A particle in a polyiamond of 25 triangles

·· ▲A ·· ▲B ·· ▲C ·· ·· ··
▲D ▼E ▲F ▼G ▲H ▼I ▲J ▼K ··
▼L ▲M ▼N ▲O ▼P ▲Q ▼R ▲S ▼T
·· ▼U ▲V ▼W ▲X ▼Y ·· ·· ··

These equilateral triangles of side 1 are joined along their common edges. Bound the lowest eigenvalue λ₁ of the continuum −∇² with hard walls. Then enclose the next levels.

Bounds are rounded outwards (lower ones down, upper ones up), and the tabulated levels μ are rounded down. Gaps and ratios come from the printed bounds.

The area is 25√3/4, so Faber–Krahn gives λ₁ ≥ 1.678. Along the three lattice directions, chord lengths ℓ are at most (5, 4, 4) in O; (5, 4, 3) in N and P; (4, 4, 3) in F, H, I and W. Each chord costs at least π²/ℓ², |∇ψ|² is 2/3 of the three squared derivatives' sum, and no triangle, listed or not, has a smaller Σ1/ℓ² than the first, so λ₁ ≥ (2π²/3)(1/25 + 1/16 + 1/16) ≥ 1.085.

Crouzeix–Raviart functions are linear on each triangle and match only at edge midpoints. Their lowest level μ obeys μu = 16u − 4s, where s sums u over the other edges of an edge's two triangles. By Collatz–Wielandt, the largest s/u for any positive u on the 29 inner edges bounds μ from below:

edge | u | s | s/u ≤
AE | 25 | 29 + 60 = 89 | 3.560
BG | 44 | 75 + 81 = 156 | 3.546
CI | 36 | 74 + 53 = 127 | 3.528
DE | 29 | 25 + 18 + 60 = 103 | 3.552
DL | 18 | 29 + 34 = 63 | 3.500
EF | 60 | 25 + 29 + 75 + 82 = 211 | 3.517
FG | 75 | 44 + 60 + 82 + 81 = 267 | 3.560
FN | 82 | 60 + 75 + 67 + 89 = 291 | 3.549
GH | 81 | 44 + 75 + 74 + 94 = 287 | 3.544
HI | 74 | 36 + 81 + 94 + 53 = 264 | 3.568
HP | 94 | 81 + 74 + 95 + 83 = 333 | 3.543
IJ | 53 | 36 + 74 + 29 + 50 = 189 | 3.567
JK | 29 | 53 + 50 = 103 | 3.552
JR | 50 | 53 + 29 + 60 + 34 = 176 | 3.520
LM | 34 | 18 + 67 + 34 = 119 | 3.500
MN | 67 | 82 + 34 + 34 + 89 = 239 | 3.568
MU | 34 | 34 + 67 + 20 = 121 | 3.559
NO | 89 | 82 + 67 + 95 + 73 = 317 | 3.562
OP | 95 | 94 + 89 + 73 + 83 = 339 | 3.569
OW | 73 | 89 + 95 + 37 + 38 = 259 | 3.548
PQ | 83 | 94 + 95 + 60 + 47 = 296 | 3.567
QR | 60 | 50 + 83 + 47 + 34 = 214 | 3.567
QY | 47 | 83 + 60 + 24 = 167 | 3.554
RS | 34 | 50 + 60 + 10 = 120 | 3.530
ST | 10 | 34 | 3.400
UV | 20 | 34 + 37 = 71 | 3.550
VW | 37 | 73 + 20 + 38 = 131 | 3.541
WX | 38 | 73 + 37 + 24 = 134 | 3.527
XY | 24 | 47 + 38 = 85 | 3.542

So μ ≥ 16 − 4×339/95 = 164/95, from OP. Liu's bound 1/λ₁ ≤ 1/μ + (0.1893h)² allows for what such functions miss on triangles of side h. With h = 1 it gives λ₁ ≥ 1.625. From above, take a continuous piecewise linear ψ with these values on the lattice with h = 1/2, where dots lie on the wall:

         ·       ·       ·
       ·   ·   ·   ·   ·   ·
     ·   3   ·   5   ·   3   ·   ·   ·
   ·   5   9  12  12  10   7   3   ·
 ·   5  11  17  19  17  13   7   ·   ·   ·
   ·   8  15  20  20  16   9   3   1   ·
     ·   8  14  17  15   9   ·   ·   ·
       ·   6   9   9   6   ·
         ·   ·   ·   ·   ·

With Σψ² = 4423 and Σψψ′ = 11452 over neighbouring pairs, λ₁ ≤ 32(13269 − 11452)/(13269 + 11452) ≤ 2.353. On finer meshes, the same two methods give:

h | edges | μ | lower | upper | gap/upper | time
1/2 | 133 | 2.0139 | 1.978 | 2.344 | 16% | 7 ms
1/4 | 566 | 2.09785 | 2.088 | 2.220 | 5.9% | 10 ms
1/8 | 2332 | 2.130 | 2.127 | 2.178 | 2.3% | 30 ms
1/16 | 9464 | 2.143 | 2.142 | 2.163 | 0.97% | 0.5 s (also bounding λ₂ to λ₉)

The finest mesh also proves λ₂ ≥ ρ = 4.45. For a normalized trial state u of energy Λ < ρ and a field σ with div σ = −Λu, let η² = ∫|σ − ∇u|². Lehmann–Goerisch gives 1/λ₁ ≤ 1/Λ + ρη²/(Λ²(ρ − Λ)).

degree | triangles | η² | lower | upper Λ | gap/upper | time
2 | 100 | 0.036 | 2.109 | 2.1782 | 3.2% | 10 ms
4 | 100 | 0.0093 | 2.140 | 2.1585 | 0.86% | 10 ms
2 | 208, graded | 0.0052 | 2.1472 | 2.1573 | 0.47% | 10 ms
4 | 316, graded | 4.36×10⁻⁵ | 2.152647 | 2.152732 | 0.0039% | 30 ms

With λ₆ ≥ 11.9 and five trial states of degree 4, the matrix form of the same bound gives:

level | Liu, h = 1/16 | lower | upper | upper over λ₁'s
2 | 4.457 | 4.47587 | 4.47610 | 2.08
3 | 6.052 | 6.08169 | 6.08219 | 2.83
4 | 7.893 | 7.93269 | 7.93351 | 3.69
5 | 9.151 | 9.18754 | 9.18838 | 4.27